Weighted clusters for the spin-1/2 Heisenberg model on the line graph of the Cairo pentagonal lattice, J = (0.8, 1, 0.3, 0.3)

Spins 1/2 sit on the infinite line graph of the Cairo pentagonal lattice (a site on each of its bonds, with two sites joined if those bonds meet). Its 2D cell has ten sites (A1 to A8, B1, B2), and B2(−1,0) is B2 shifted by (−1,0) cells. Each cell's 24 bonds form four symmetry classes:
class 1, J₁ = 0.8: A1–A5, A1–A8, A2–A3, A2–A6, A3–A4, A4–A6, A5–A7, A7–A8 (making squares)
class 2, J₂ = 1: A1–A7, A2–A4, A3–A6, A5–A8 (making dimers)
class 3, J₃ = 0.3: A1–B1, A2–B1, A3–B2(−1,0), A4–B1(0,−1), A5–B2, A6–B2, A7–B1(1,0), A8–B2(0,1) (making four-arm stars)
class 4, J₄ = 0.3: A1–A2, A3–A5(−1,0), A4–A7(−1,−1), A6–A8(0,−1) (making dimers)
H = Σ J Sᵢ·Sⱼ counts each bond once, with ħ = 1. Bound the ground-state energy per site, e.

Bounds are rounded outwards (lower ones down, upper ones up). Unless stated otherwise, gaps and percentages come from the printed numbers.

Let c₁, c₂, c₃, c₄ be the means of ⟨S·S⟩ over each class. Then e = 0.64 c₁ + 0.4 c₂ + 0.24 c₃ + 0.12 c₄. Adding angular momenta shows c₂ ≥ −3/4 on a bond, 2c₁ + c₂ ≥ −3/4 on a triangle (A1, A7, A8) and 2c₃ + c₄ ≥ −3/4 on a triangle (A1, A2, B1). Multiplying by 0.08, 0.32 and 0.12 and summing gives e ≥ −0.3900.

Any state bounds e from above. These repeat a unit along the given cell vectors, perhaps with commuting or disjoint gates on top, so that interval arithmetic can evaluate them on the infinite lattice.
optimized unit | repeated by | e ≤
20 unentangled spins | (1,1) (1,−1) | −0.145 + 10⁻⁶
20 spins with 48 commuting gates exp(−iθSᶻSᶻ), one a bond, in local axes | (1,1) (1,−1) | −0.3127
two 10-site clusters | (1,1) (1,−1) | −0.3131
two 10-site clusters joined by five 4-site gates | (1,1) (1,−1) | −0.3180

For Anderson's cluster bound, spread one cell's total couplings, 6.4 for c₁, 4 for c₂, 2.4 for c₃ and 1.2 for c₄, over the matching terms in a cluster, to make an operator W. Averaged over its symmetry copies, ⟨W⟩ = 10e in the ground state, so e ≥ λ/10 for its lowest eigenvalue λ. The weights can be tuned, and other terms added with weights that cancel over equivalent places, since neither changes that average. These are six of 47 clusters tried with tuned weights, each the best trade-off of bound and simplicity in its size range, except V, picked as a weaker contrast:
I, A1 with its five neighbours and one further site: A1, A8, A5, A7, B1, A2, B2
II, a triangle with six of its eight neighbours: A1, A2, B1, A5, A6, A3, A8, A4, A7
III, a triangle with six of its eight neighbours and two further sites: A1, A2, B1, A5, A6, A3, A8, A4, A7, B1(1,0), B1(0,−1)
IV, a class-4 bond with its seven neighbours and four further sites: A1, A2, B1, A5, A6, A3, A8, A4, A7, B1(1,0), B1(0,−1), A4(1,1), A7(−1,−1)
V, B1 with its four neighbours and eight further sites: B1, A1, A2, A4(0,1), A7(−1,0), A3, A8, A5(−1,0), A6(0,1), A5, A6, A3(0,1), A8(−1,0)
VI, a triangle with its eight neighbours and three further sites: A1, A2, B1, A5, A6, B2, A3, A8, A4, A7, A4(0,1), A7(−1,0), B1(1,0), B1(0,−1)

The table has certified lower bounds on e, with the number of free weights in brackets. The gap is from a row's best bound to the best trial state's energy, relative to that energy's magnitude, 0.3180.
cluster | sites | bonds by class | equal weights | tuned weights | added pair terms | added four-site terms | gap | seconds
I | 7 | 4+2+3+1 | −0.3690 | −0.3326 (6) | −0.3324 (10) | −0.3323 (24) | 4.5% | 0.1
II | 9 | 8+4+2+1 | −0.3492 | −0.3316 (4) | none free | −0.3316 (5) | 4.3% | <0.1
III | 11 | 8+4+4+1 | −0.3623 | −0.3289 (5) | −0.3289 (8) | −0.3288 (27) | 3.4% | 0.9
IV | 13 | 8+4+6+3 | −0.3672 | −0.3265 (7) | −0.3263 (14) | not run | 2.6% | 2
V | 13 | 8+4+4+4 | −0.3783 | −0.3778 (2) | −0.3776 (4) | not run | 19% | 0.7
VI | 14 | 8+4+8+2 | −0.3637 | −0.3283 (8) | −0.3283 (20) | not run | 3.2% | 6
On IV, tuned weights close 83% of the gap from −0.3672 and added pair terms 0.41%. The 11 sites of III beat the 13 of V by 0.0488.

Number the sites of IV from 1 to 13. Each row's terms share its weight evenly.
for | terms | equal weight | mean in a ground state of that W | tuned weight
c₁ | 1–4, 2–5 | 1.6 | 0.000 | 1.6
c₁ | 1–7, 2–6 | 1.6 | 0.000 | 1.6
c₁ | 4–9, 5–8 | 1.6 | 0.000 | 1.6
c₁ | 6–8, 7–9 | 1.6 | 0.000 | 1.6
c₂ | 1–9, 2–8 | 2 | −0.718 | 3.8
c₂ | 4–7, 5–6 | 2 | −0.750 | 0.2
c₃ | 1–3, 2–3 | 0.8 | −0.147 | 1.3
c₃ | 8–11, 9–10 | 0.8 | 0.000 | 1
c₃ | 10–12, 11–13 | 0.8 | −0.750 | 0.1
c₄ | 1–2 | 0.4 | −0.049 | 0.7
c₄ | 8–13, 9–12 | 0.8 | 0.000 | 0.5
Equal weights let c₃ be −0.750 on 10–12 but 0.000 on the equivalent 8–11. Tuning gives these two terms the weights 0.050 and 0.50, and both means become −0.205 in a mixture of the tuned W's lowest states. For total Sᶻ = 1/2, 3/2, 5/2, 7/2, 9/2, W's lowest levels are −3.2663, −3.2663, −3.2496, −3.1669, −2.8634, and no other sector goes below the least of them. With these rounded weights, interval Cholesky factorization proves W ≥ −3.2663, so e ≥ −0.3267. The table's −0.3265 comes from a separate certificate, with the weights tuned to seven decimals.

That optimum still tells apart operators that the lattice makes equivalent. Added terms equalize the sets (a) and (b) in turn, each the best of up to four tried, using two of the seven further free weights.
set | added terms | mean just before its turn | weight
(a) | S·S on 1–8, 2–9 | 0.022 | 0.224
(a) | S·S on 1–12, 2–13 | 0.009 | −0.224
(b) | S·S on 1–11, 2–10 | 0.074 | 0.047
(b) | S·S on 3–12, 3–13 | 0.035 | −0.047
The eleven earlier weights are now 1.563, 1.563, 1.637, 1.637, 3.818, 0.182, 1.323, 0.982, 0.095, 0.844, 0.356. With this rounding, W ≥ −3.2626, so e ≥ −0.3263, a gain of 0.0004. With unrounded weights, the two steps bring 65% and 35% of the gain.

So −0.3263 ≤ e ≤ −0.3180, which is 0.1730 to 0.1813 below the unentangled state's −0.145. Diagonalizing 20 sites with periods (1,1) (1,−1) gives an uncertified −0.3294, which the lower bound rules out for the infinite lattice.
uncertified mean | optimum of cluster IV | best trial state | difference × coefficient in e
c₁ | −0.0088 | −0.0013 | 0.0048
c₂ | −0.6734 | −0.7092 | −0.0143
c₃ | −0.2027 | −0.1365 | 0.0159
c₄ | −0.0212 | −0.0068 | 0.0017
The last column adds up to 0.0081, which differs from cluster IV's gap of 0.0083 owing to rounding.

Retuning cluster IV, without added terms, at other values of J₁ gives these bounds, beside its uncertified means:
J₁ | e ≥ | c₁ | c₂ | c₃ | c₄
0.2 | −0.3254 | −0.0004 | −0.69 | −0.19 | −0.02
0.4 | −0.3255 | −0.001 | −0.69 | −0.19 | −0.02
0.6 | −0.3257 | −0.003 | −0.69 | −0.19 | −0.02
1 | −0.3365 | −0.32 | −0.05 | −0.25 | −0.02
1.2 | −0.4056 | −0.47 | 0.23 | −0.18 | −0.04
1.6 | −0.5589 | −0.49 | 0.25 | −0.13 | −0.04
Used as a trial state at another J₁, the original ground state has energy e + (0.8 c₁)(J₁ − 0.8), which can't be below that row's bound. Since e ≤ −0.3180, J₁ = 1 gives c₁ ≥ (−0.3365 + 0.3180)/0.16 ≥ −0.116 and J₁ = 0.2 gives c₁ ≤ (−0.3254 + 0.3180)/(−0.48) ≤ 0.016.